Testing ten moments of five fermion modes

The c are fermion operators, and n = c†c. Does any state have these means?
  (a) ⟨n₁n₂⟩ = 0.26, ⟨n₂n₃⟩ = 0.28, ⟨n₂n₄⟩ = 0.28, ⟨n₂n₅⟩ = 0.26, ⟨n₂c†₁c₃⟩ = −0.04, ⟨n₂c†₁c₄⟩ = 0.06, ⟨n₂c†₁c₅⟩ = 0, ⟨n₂c†₃c₄⟩ = 0, ⟨n₂c†₃c₅⟩ = −0.06, ⟨n₂c†₄c₅⟩ = −0.04
  (b) ⟨n₁n₂⟩ = 0.45, ⟨n₂n₃⟩ = 0.3, ⟨n₂n₄⟩ = 0.55, ⟨n₂n₅⟩ = 0.3, ⟨n₂c†₁c₃⟩ = 0.15, ⟨n₂c†₁c₄⟩ = −0.3, ⟨n₂c†₁c₅⟩ = 0.25, ⟨n₂c†₃c₄⟩ = 0.15, ⟨n₂c†₃c₅⟩ = 0.1, ⟨n₂c†₄c₅⟩ = 0.15
  (c) ⟨n₁n₂⟩ = 0.04, ⟨n₂n₃⟩ = 0.04, ⟨n₂n₄⟩ = 0.34, ⟨n₂n₅⟩ = 0.26, ⟨n₂c†₁c₃⟩ = −0.04, ⟨n₂c†₁c₄⟩ = 0.06, ⟨n₂c†₁c₅⟩ = 0.08, ⟨n₂c†₃c₄⟩ = 0.04, ⟨n₂c†₃c₅⟩ = −0.08, ⟨n₂c†₄c₅⟩ = 0.12
  (d) ⟨n₁n₂⟩ = 0.08, ⟨n₂n₃⟩ = 0.18, ⟨n₂n₄⟩ = 0.2, ⟨n₂n₅⟩ = 0.16, ⟨n₂c†₁c₃⟩ = −0.1, ⟨n₂c†₁c₄⟩ = 0.04, ⟨n₂c†₁c₅⟩ = 0.08, ⟨n₂c†₃c₄⟩ = 0.02, ⟨n₂c†₃c₅⟩ = 0.04, ⟨n₂c†₄c₅⟩ = 0.04

(a) For A = x₁·c₂c₁ + x₂·c₃c₂ + x₃·c₄c₂ + x₄·c₅c₂ with real x, every state has ⟨A†A⟩ = xᵀMx ≥ 0 (the D condition). Here Mᵢⱼ is the real part of ⟨Oᵢ†Oⱼ⟩, for the operators O in A. The given means are real, so the adjoint of each operator has the same mean:
  M₁₁ = ⟨n₁n₂⟩; M₁₂ = −⟨n₂c†₁c₃⟩; M₁₃ = −⟨n₂c†₁c₄⟩; M₁₄ = −⟨n₂c†₁c₅⟩
  M₂₂ = ⟨n₂n₃⟩; M₂₃ = ⟨n₂c†₃c₄⟩; M₂₄ = ⟨n₂c†₃c₅⟩
  M₃₃ = ⟨n₂n₄⟩; M₃₄ = ⟨n₂c†₄c₅⟩
  M₄₄ = ⟨n₂n₅⟩
With the given numbers, M = [[0.26, 0.04, −0.06, 0], [0.04, 0.28, 0, −0.06], [−0.06, 0, 0.28, −0.04], [0, −0.06, −0.04, 0.26]]. No principal 2 × 2 minor is negative. Completing squares,
  50xᵀMx = (1/13)(13x₁ + 2x₂ − 3x₃)² + (1/13)(−3x₂ − 2x₃ + 13x₄)² + 13x₂² + 13x₃².

No square has a negative coefficient, which proves nothing by itself. But the means are those of 3|11100⟩ + 2|11010⟩ + 2|10110⟩ + 3|10101⟩ + |10011⟩ + |01110⟩ − 2|01101⟩ + 3|01011⟩ + 3|00111⟩ (created in the order of the modes), of squared norm 50.

(b) With the given numbers, M = [[0.45, −0.15, 0.3, −0.25], [−0.15, 0.3, 0.15, 0.1], [0.3, 0.15, 0.55, 0.15], [−0.25, 0.1, 0.15, 0.3]]. Completing squares,
  20xᵀMx = (1/6)(−3x₁ + 6x₂ + 3x₃ + 2x₄)² + (1/12)(−6x₁ + 3x₃ + 8x₄)² + (9/2)(x₁ + 2x₃)² − (37/4)x₃².

The squared forms are independent, so a negative coefficient makes xᵀMx negative for some x, and no state has these means. For example, A = c₂c₁ − c₄c₂ + c₅c₂ demands ⟨n₁n₂⟩ + ⟨n₂n₄⟩ + ⟨n₂n₅⟩ + 2⟨n₂c†₁c₄⟩ − 2⟨n₂c†₁c₅⟩ − 2⟨n₂c†₄c₅⟩ ≥ 0, but 0.45 + 0.55 + 0.3 + 2·(−0.3) − 2·0.25 − 2·0.15 = −0.1.

(c) With the given numbers, M = [[0.04, 0.04, −0.06, −0.08], [0.04, 0.04, 0.04, −0.08], [−0.06, 0.04, 0.34, 0.12], [−0.08, −0.08, 0.12, 0.26]]. Completing squares,
  50xᵀMx = 2(x₁ + x₂ + x₃ − 2x₄)² + 5(2x₃ + x₄)² − 5(x₁ + x₃)² + 5x₁².

No state has these means: A = 2c₂c₁ − 2c₃c₂ + c₄c₂ − c₅c₂ demands 4⟨n₁n₂⟩ + 4⟨n₂n₃⟩ + ⟨n₂n₄⟩ + ⟨n₂n₅⟩ + 8⟨n₂c†₁c₃⟩ − 4⟨n₂c†₁c₄⟩ + 4⟨n₂c†₁c₅⟩ − 4⟨n₂c†₃c₄⟩ + 4⟨n₂c†₃c₅⟩ − 2⟨n₂c†₄c₅⟩ ≥ 0, but 4·0.04 + 4·0.04 + 0.34 + 0.26 + 8·(−0.04) − 4·0.06 + 4·0.08 − 4·0.04 + 4·(−0.08) − 2·0.12 = −0.04.

(d) With the given numbers, M = [[0.08, 0.1, −0.04, −0.08], [0.1, 0.18, 0.02, 0.04], [−0.04, 0.02, 0.2, 0.04], [−0.08, 0.04, 0.04, 0.16]]. Completing squares,
  50xᵀMx = (1/4)(4x₁ + 5x₂ − 2x₃ − 4x₄)² + (1/4)(7x₂ + 4x₄)² + (1/36)(7x₂ + 18x₃)² − (391/36)x₂².

No state has these means: A = c₂c₁ − c₃c₂ + c₅c₂ demands ⟨n₁n₂⟩ + ⟨n₂n₃⟩ + ⟨n₂n₅⟩ + 2⟨n₂c†₁c₃⟩ − 2⟨n₂c†₁c₅⟩ − 2⟨n₂c†₃c₅⟩ ≥ 0, but 0.08 + 0.18 + 0.16 + 2·(−0.1) − 2·0.08 − 2·0.04 = −0.02.